Ising model on the honeycomb lattice, with J₁, J₃ and h

The infinite honeycomb lattice consists of the integer points (x, y) with x − y not divisible by 3, with metric R² = x² + xy + y². Each site has a spin σ = ±1, and H = Σ J σᵢσⱼ − Σ h σᵢ, counting each pair once, with couplings labelled by symmetry class.

class | R² | example | pairs per site
1 | 1 | (1,0) to (0,1) | 3/2
3 | 4 | (−1,0) to (1,0) | 3/2

Bound the ground-state energy per site, E₀, for (J₁, J₃, h) = (3, −2, 1), (3, −1, 6), (−4, 2, 1), (−6, 1, 1), (3, −1, 4) and (3, −1, 2).

With spatial averages M = ⟨σ⟩ and C = ⟨σᵢσⱼ⟩, the energy per site is E = (3/2)J₁C₁ + (3/2)J₃C₃ − hM. An inequality that holds in every state of a small cluster can be averaged over all the cluster's symmetry images. That makes it a linear constraint on these moments in any configuration, periodic or not. Below, a, b, c, … are the values on a cluster's sites, in order, and brackets give the classes of their pairs. Each step adds a constraint that the last optimum violates, and minimizes E again. The steps were picked from a wider search, with the final certificate known.

For (3, −2, 1), E = −M + (9/2)C₁ − 3C₃. Term by term, E ≥ −17/2 at the moments (M, C₁, C₃) = (1, −1, 1).
On the pair a (1,0), b (0,1) [in class 1], L₁ = ⟨(1−a)(1−b)⟩ = 1 − 2M + C₁ ≥ 0. It was −2 at the last optimum; now linear programming gives E ≥ −15/2 at (0, −1, 1).
On the 4-site cluster a (0,2), b (2,0), c (1,0), d (0,1) [bc, cd, da in class 1; ab in 3], one of a = b, b ≠ c, c ≠ d, d ≠ a must fail. Their failure rates obey (1 − C₃)/2 + 3(1 + C₁)/2 ≥ 1, or L₂ = 2 + 3C₁ − C₃ ≥ 0. It was −2; now E ≥ −29/6 at (1/3, −1/3, 1).
On a (1,0), b (2,0), c (−1,1), d (0,1), e (0,2), add these lines, whose means follow the arrows:
  −(a + c + d + e) → −4M
  3de + ab + ad + cd → 6C₁
  −3be → −3C₃
  ac + ce − 2bd → 0, in a further class 2, with R² = 3
Over 2⁵ states the least sum is −5, so L₃ = 5 − 4M + 6C₁ − 3C₃ ≥ 0. It was −4/3; now E ≥ −9/2 at (0, −1/3, 1).
The certificate is E + 9/2 = L₂ + (1/4)L₃ + (5/4)(1 − C₃), in which no term is negative. From above, a search of periodic cells suggests σ = −1 only where x + y ≡ 0 mod 2 (4-site cell). Per cell 4 of 6 and 0 of 6 pairs are antiparallel, which matches the optimum, so E₀ = −9/2.
Relative to the ordering energy (a uniformly random configuration’s energy minus this one’s), 9/2, the gap went 89%, 67%, 7.4%, 0, and dropping one constraint reopens it to 44% (L₂) or 7.4% (L₃). For general couplings the multipliers are (J₁ − h)/2 on L₂, h/4 on L₃ and (−2J₁ − 6J₃ − h)/4 on (1 − C₃). Varying h alone, the proof holds for 0 ≤ h ≤ 3. Above 3 the structure is beaten by σ = −1 only at (0,1), (2,1), with periods (2,2), (−2,4) (8-site 2×2 cell), with moments (1/2, 0, 1).

For (3, −1, 6), E = −6M + (9/2)C₁ − (3/2)C₃. With L₁ to L₃, E ≥ −9/2 at (1/2, 0, 1).
The certificate is E + 9/2 = (9/4)L₁ + (3/8)L₃ + (3/8)(1 − C₃). Take σ = −1 only at (0,1), (2,1), with periods (2,2), (−2,4) (8-site 2×2 cell). Per cell 6 of 12 and 0 of 12 pairs are antiparallel, which matches the optimum, so E₀ = −9/2.
Relative to the ordering energy, 9/2, dropping one constraint reopens the gap to 67% (L₁) or 11% (L₃). As C₁ = −(1/2)L₁ + (1/4)L₃ − (3/4)(1 − C₃), any configuration within ε of E₀ has −2ε ≤ C₁ ≤ (2/3)ε.

For (−4, 2, 1), E = −M − 6C₁ + 3C₃. With L₁ to L₃, E ≥ −10 at (1, 1, −1).
On (−1,0), (1,0) [in class 3], L₄ = ⟨(1−a)(1−b)⟩ = 1 − 2M + C₃ ≥ 0. It was −2; now E ≥ −9 at (0, 1, −1).
On a (0,2), b (0,1), c (1,0), d (2,0) [ab, bc, cd in 1; da in 3], one of a = b, b = c, c = d, d ≠ a must fail. Their failure rates obey 3(1 − C₁)/2 + (1 + C₃)/2 ≥ 1, or L₅ = 2 − 3C₁ + C₃ ≥ 0. It was −2; now E ≥ −5 at (0, 1/3, −1).
The certificate is E + 5 = (1/2)L₄ + 2L₅ + (1/2)(1 + C₃). Take σ = −1 only where x − y ≡ 1, 2 mod 6 (4-site cell). Per cell 2 of 6 and 6 of 6 pairs are antiparallel, which matches the optimum, so E₀ = −5.
Relative to the ordering energy, 5, the gap went 100%, 80%, 0, and dropping one constraint reopens it to 13% (L₄) or 80% (L₅). The simpler choice of σ = +1 everywhere has moments (1, 1, 1), so the certificate's nonzero term is 1 + C₃ = 2, and it lies (1/2)·2 = 1 above the lower bound.

For (−6, 1, 1), E = −M − 9C₁ + (3/2)C₃. With L₁ to L₅, E ≥ −17/2 at (1, 1, 1).
The certificate is E + 17/2 = (1/2)L₄ + L₅ + 6(1 − C₁). Take σ = +1 everywhere. Per cell 0 of 3 and 0 of 3 pairs are antiparallel, which matches the optimum, so E₀ = −17/2.
Relative to the ordering energy, 17/2, dropping one constraint reopens the gap to 24% (L₅). Dropping just L₄ costs nothing. For general couplings the multipliers are h/2 on L₄, (3J₃ − h)/2 on L₅ and (3h − 3J₁ − 9J₃)/2 on (1 − C₁). Varying J₃ alone, the proof holds for 1/3 ≤ J₃ ≤ 7/3. Above 7/3 the structure is beaten by σ = −1 only where x − y ≡ 1, 2 mod 6 (4-site cell), with moments (0, 1/3, −1).

For (3, −1, 4), E = −4M + (9/2)C₁ − (3/2)C₃. With L₁ to L₅, E ≥ −19/5 at (1/5, −3/5, 1/5).
On a (2,−2), b (0,−1), c (1,−1), d (−1,0), e (1,0), f (2,0), g (−1,1), k (0,1), l (2,1), m (0,2), add:
  −(b + d + f + l + m) − 2(a + c + g + k) − 3e → −16M
  5ef + 4(ac + gk + km) + 3(ce + ek) + 2(bc + bd + dg) + fl → 30C₁
  −(cg + kl) − 2(af + bk) − 3(de + fm) → −12C₃
  3gm + 2ab − (be + bg + cd) − 2lm → 0, in class 2
  cl − fg → 0, in a further class 4, with R² = 7
  2al − (bm + df) → 0, in a further class 5, with R² = 9
Over 2¹⁰ states the least sum is −22, so L₆ = 11 − 8M + 15C₁ − 6C₃ ≥ 0. It was −4/5; now E ≥ −11/3 at (1/3, −1/3, 5/9).
The certificate is E + 11/3 = L₁ + (1/6)L₃ + (1/6)L₆. Take σ = −1 only at (0,−1), (5,0), (0,1), (2,1), (1,3), (1,5), with periods (3,3), (−3,6) (18-site 3×3 cell). Per cell 18 of 27 and 6 of 27 pairs are antiparallel, which matches the optimum, so E₀ = −11/3.
Relative to the ordering energy, 11/3, the gap went 3.6%, 0, and dropping one constraint reopens it to 15% (L₁), 1.7% (L₃) or 3.6% (L₆). As C₃ = 5/9 + (2/3)L₁ − (11/9)L₃ + (4/9)L₆, any configuration within ε of E₀ has 5/9 − (22/3)ε ≤ C₃ ≤ 5/9 + (8/3)ε.

For (3, −1, 2), E = −2M + (9/2)C₁ − (3/2)C₃. With L₁ to L₆, E ≥ −23/7 at (1/7, −5/7, −1/7).
On a cluster of 16 sites, optimized weights (not listed), checked on all 2¹⁶ states, give L₇ = 32 − 22M + 45C₁ − 15C₃ ≥ 0. It was −8/7; now E ≥ −35/11 at (1/11, −9/11, −5/11).
The certificate is E + 35/11 = (3/22)L₂ + (1/11)L₇. Take σ = −1 only at (0,−4), (1,−3), (−1,−2), (2,−2), (−3,−1), (0,−1), (4,−1), (6,−1), (−5,0), (−2,0), (2,0), (7,0), (−4,1), (0,1), (3,1), (5,1), (−2,2), (1,2), (6,2), (−4,3), (−1,3), (2,3), (4,3), (−3,4), (0,4), (−2,5), (1,5), (−1,6), (0,7), (2,7), with periods (−5,10), (8,5) (70-site cell). Per cell 90 of 105 and 64 of 105 pairs are antiparallel, and the moments are (1/7, −5/7, −23/105), so −35/11 ≤ E₀ ≤ −111/35. The gap, (3/22)·(8/105) = 4/385, comes from L₂ = 8/105. The search did not close it.
Relative to the ordering energy, 111/35, the gap went 3.6%, 0.33%, and dropping one constraint widens it to 7.2% (L₂) or 3.6% (L₇). The simpler choice of σ = −1 only at (1,−3), (2,−2), (0,−1), (−2,0), (2,0), (4,0), (8,0), (−6,1), (0,1), (5,1), (−2,2), (1,2), (3,2), (−1,3), (4,3), (−3,4), (0,4), (2,4), (1,6), (1,8), with periods (5,5), (−5,10) (50-site 5×5 cell) has moments (1/5, −3/5, 1/25), so the certificate's nonzero term is L₂ = 4/25, and it lies (3/22)·(4/25) = 6/275 above the lower bound.

The searches whose results were kept took 3 s.